Two-electron density-matrix bounds for quintet VF at 3 Å, (10e, 9o)

The bond is stretched from 1.76 to 3 Å. H is the Coulomb Hamiltonian of 10 electrons in the 9 natural orbitals of a ⁵B₂ CASSCF/cc-pVDZ solution, with 11 inner orbitals (7 a₁, 2 b₁, 2 b₂) kept full. This finite model is defined by its integrals in double precision, and its lower bounds say nothing about the continuum.

Orbitals (C2v labels; main atomic weights; outer means beyond the valence shells):
1 (b₁), 2 (b₂): F 2pπ
3 (a₁): F 2pσ
4 (a₁): σ on V; V 4s 75%, V 3d 8%, non-valence 14%
5 (b₁): V 3dπ
6 (a₁): V 3d
7 (a₂): V 3dδ
8 (a₁): outer σ
9 (b₂): outer F pπ

The determinant Φ with occupations |222111100⟩ and unpaired spins up lies at −1042.2791 hartree. E is H's lowest quintet eigenvalue, in millihartree (mEh) from there, and −E will be called the correlation energy. How closely does each positivity condition bound E, and what does it forbid?

Energy bounds are rounded outwards (lower ones down, upper ones up). The gaps and percentages that follow come from the printed numbers, and are rounded down where marked ≥.

⟨H⟩ is linear in the one- and two-electron density matrices (the moments), so its minimum under conditions that every state obeys is a lower bound, here certified in interval arithmetic. The minimizing moments are called the optimum. With annihilators a, occupations n = a†a and their total N, ⟨B†B⟩ ≥ 0 for any linear combination B of monomials aa (D), a†a† (Q) or a†a (G). For aaa (T1) or a†aa (T2), the three-electron terms cancel in ⟨B†B + BB†⟩ ≥ 0. T2′ is ⟨B†B + CC†⟩ ≥ 0, where C is of type a†aa and B adds single annihilators to it. The moments are averaged over the quintet (Ψ's below, too), and obey the sum rules ⟨S²⟩ = 6 and ⟨X(N − 10)⟩ = 0 for X = 1 or a†a. So the 10 electrons form 12 singlet and 33 triplet pairs, and the 8 holes 7 and 21. The 498 distinct moments fill blocks of these sizes.
operators | A₁ | A₂ | B₁ | B₂
D, Q, spin 0 | 17 | 8 | 10 | 10
D, Q, spin 1 | 8 | 8 | 10 | 10
G, spin 0 | 25 | 16 | 20 | 20
G, spin 1 | 25 | 16 | 20 | 20
T1, spin 1/2 | 64 | 56 | 60 | 60
T1, spin 3/2 | 16 | 24 | 22 | 22
T2, spin 1/2 | 196 | 169 | 182 | 182
T2, spin 3/2 | 80 | 80 | 82 | 82

H couples Φ by V = 184 mEh to a function with occupations |220111120⟩ that lies Δ = 1719 above it, so those two alone reach about Δ/2 − √(V² + Δ²/4) = −19. Full CI (670 ⁵B₂ functions) gives a state Ψ with the leading weights |222111100⟩ 0.975, |220111120⟩ 0.0086, |211111111⟩ 0.0086, |202111102⟩ 0.0038, |220211110⟩ 0.0015, |211211101⟩ 0.00067 and occupations 2.000, 1.982, 1.969, 1.002, 1.000, 1.000, 1.000, 0.029, 0.018. Ψ proves E ≤ −58.5235 and is numerically exact, so a lower bound's gap to that is its own slack. Among cheaper upper bounds, CISD (121 functions) gives −57.37, CISDT (397 functions) gives −57.87 and CISDTQ (625 functions) gives −58.5228, with excitations counted by orbital occupations.

In the ladder, Pauli caps each spin orbital at one electron. An eigenvalue is the least value of a condition's mean square over B with coefficients of norm 1, and the last column has those below −10⁻⁵ of the next two conditions, at each optimum.
conditions | E ≥ | gap | gap over −E | seconds | eigenvalues
D | −12541 | 12482.4765 | 21329% | 0.07 | Q −4.0, G −20
D+Pauli | −12062 | 12003.4765 | 20511% | 0.08 | Q −1.0, G −8.0
DQ | −3015 | 2956.4765 | 5052% | 0.1 | G −3.0, T1 −0.50
DG | −103.9 | 45.3765 | 78% | 0.2 | Q −0.18, T1 −0.18
DQG | −63.72 | 5.1965 | 8.9% | 0.2 | T1 −0.010, T2 −0.024
DQG+T1 | −59.660 | 1.1365 | 1.9% | 0.8 | T2 −0.0014, T2′ −0.0015
DQG+T2 | −59.029 | 0.5055 | 0.86% | 4.4 | T1 −0.00042, T2′ −0.00035
DQG+T1+T2 | −58.860 | 0.3365 | 0.57% | 5.3 | T2′ −0.00024
DQG+T1+T2′ | −58.7065 | 0.1830 | 0.31% | 6.1 | –

D alone lets orbital 7 [V 3dδ] hold 4.96 electrons, and Pauli closes 3.8% of the D gap.

The D+Pauli optimum violates Q, for example on orbital 7 [V 3dδ]. For B = a†₇↑a†₇↓, B†B = (1−n₇↑)(1−n₇↓) = 1 − n₇↑ − n₇↓ + n₇↑n₇↓ has the rounded mean 0.000 in Ψ, but −1.000 in that optimum. In all, Q closes 75% of the D+Pauli gap. Imposing this inequality alone gives E ≥ −12049, or 0.1% of the gain from Q.

The DQ optimum violates G, for example on orbitals 2 [F 2pπ] and 7 [V 3dδ]. For B = a†₂↑a₇↓, B†B = (1−n₂↑)n₇↓ = n₇↓ − n₂↑n₇↓ has the mean 0.004 in Ψ, but −2.020 in that optimum. In all, G closes 99.8% of the DQ gap. Imposing this inequality alone gains next to nothing. All of G on these 2 orbitals gains next to nothing.

The DG optimum violates Q, for example on orbital 4 [σ on V]. For B = a†₄↑a†₄↓, B†B = (1−n₄↑)(1−n₄↓) = 1 − n₄↑ − n₄↓ + n₄↑n₄↓ has the mean 0.001 in Ψ, but −0.074 in that optimum. In all, Q closes 89% of the DG gap. Imposing this inequality alone gives E ≥ −101.1, or 7.0% of the gain from Q.

The DQG optimum violates T1, for example on orbitals 3 [F 2pσ], 4 [σ on V] and 8 [outer σ]. For B = a₈↑a₄↑a₃↑ (braces are anticommutators), {B†, B} = n₃↑n₄↑n₈↑ + (1−n₃↑)(1−n₄↑)(1−n₈↑) = 1 − n₃↑ − n₄↑ − n₈↑ + n₃↑n₄↑ + n₃↑n₈↑ + n₄↑n₈↑ has the rounded mean 0.000 in Ψ, but −0.010 in that optimum. In all, T1 closes 78% of the DQG gap. Imposing this inequality alone gives E ≥ −63.42, or 7.4% of the gain from T1. All of T1 on these 3 orbitals gives E ≥ −63.12, or 15% of that gain.

The DQG optimum violates T2, for example on orbitals 4 [σ on V] and 8 [outer σ]. For B = a†₈↓a₈↑a₄↑, {B†, B} = n₄↑n₈↑(1−n₈↓) + (1−n₄↑)(1−n₈↑)n₈↓ = n₈↓ + n₄↑n₈↑ − n₄↑n₈↓ − n₈↑n₈↓ has the mean 0.005 in Ψ, but −0.009 in that optimum. In all, T2 closes 90% of the DQG gap. Imposing this inequality alone gives E ≥ −63.46, or 5.5% of the gain from T2. All of T2 on these 2 orbitals gives E ≥ −63.46, or 5.5% of that gain.

The DQG+T1 optimum violates T2, for example on orbitals 1 [F 2pπ] and 6 [V 3d]. For B = a†₁↓a₆↓a₆↑, {B†, B} = (1−n₁↓)n₆↑n₆↓ + n₁↓(1−n₆↑)(1−n₆↓) = n₁↓ − n₁↓n₆↑ − n₁↓n₆↓ + n₆↑n₆↓ has the rounded mean 0.00000 in Ψ, but −0.00014 in that optimum. In all, T2 closes 70% of the DQG+T1 gap. Imposing this inequality alone gains next to nothing. All of T2 on these 2 orbitals gains next to nothing.

T2′ closes 46% of the DQG+T1+T2 gap. Its eigenvalue −0.00024 at that optimum belongs to B = 0.93 a₈↑ + 0.12 n₄↓a₄↑ + 0.10 a₄↑ + …

The optima's moments, here and above, are uncertified. In this selection, n with no arrow counts both spins, and S is an orbital's spin.
rounded mean of | Ψ | DQG+T1+T2′ | DQG+T1 | DQG | DQ
n₁ | 2.000 | 2.000 | 1.999 | 1.985 | 1.001
n₂ | 1.982 | 1.982 | 1.981 | 1.968 | 1.001
n₃ | 1.969 | 1.969 | 1.967 | 1.957 | 1.743
n₄ | 1.002 | 1.002 | 1.003 | 1.020 | 1.003
n₅ | 1.000 | 1.000 | 1.000 | 1.003 | 1.000
n₆ | 1.000 | 1.000 | 1.000 | 1.005 | 1.000
n₇ | 1.000 | 1.000 | 1.000 | 1.009 | 1.000
n₈ | 0.029 | 0.029 | 0.031 | 0.032 | 1.253
n₉ | 0.018 | 0.018 | 0.018 | 0.020 | 0.999
a†₈↑a†₈↓a₃↓a₃↑ | −0.092 | −0.092 | −0.095 | −0.098 | 0.000
a†₉↑a†₉↓a₂↓a₂↑ | −0.062 | −0.062 | −0.063 | −0.069 | 0.000
a†₈↑a†₈↓a₂↓a₂↑ | −0.011 | −0.011 | −0.005 | −0.016 | 0.000
S₆·S₇ | 0.250 | 0.250 | 0.250 | 0.246 | 0.000
S₄·S₇ | 0.249 | 0.249 | 0.249 | 0.240 | 0.000

So −58.7065 ≤ E ≤ −58.5235. CISD provably holds at least 57.37/63.72 ≥ 90.0% of the correlation energy by DQG, and 57.37/58.7065 ≥ 97.7% by DQG+T1+T2′.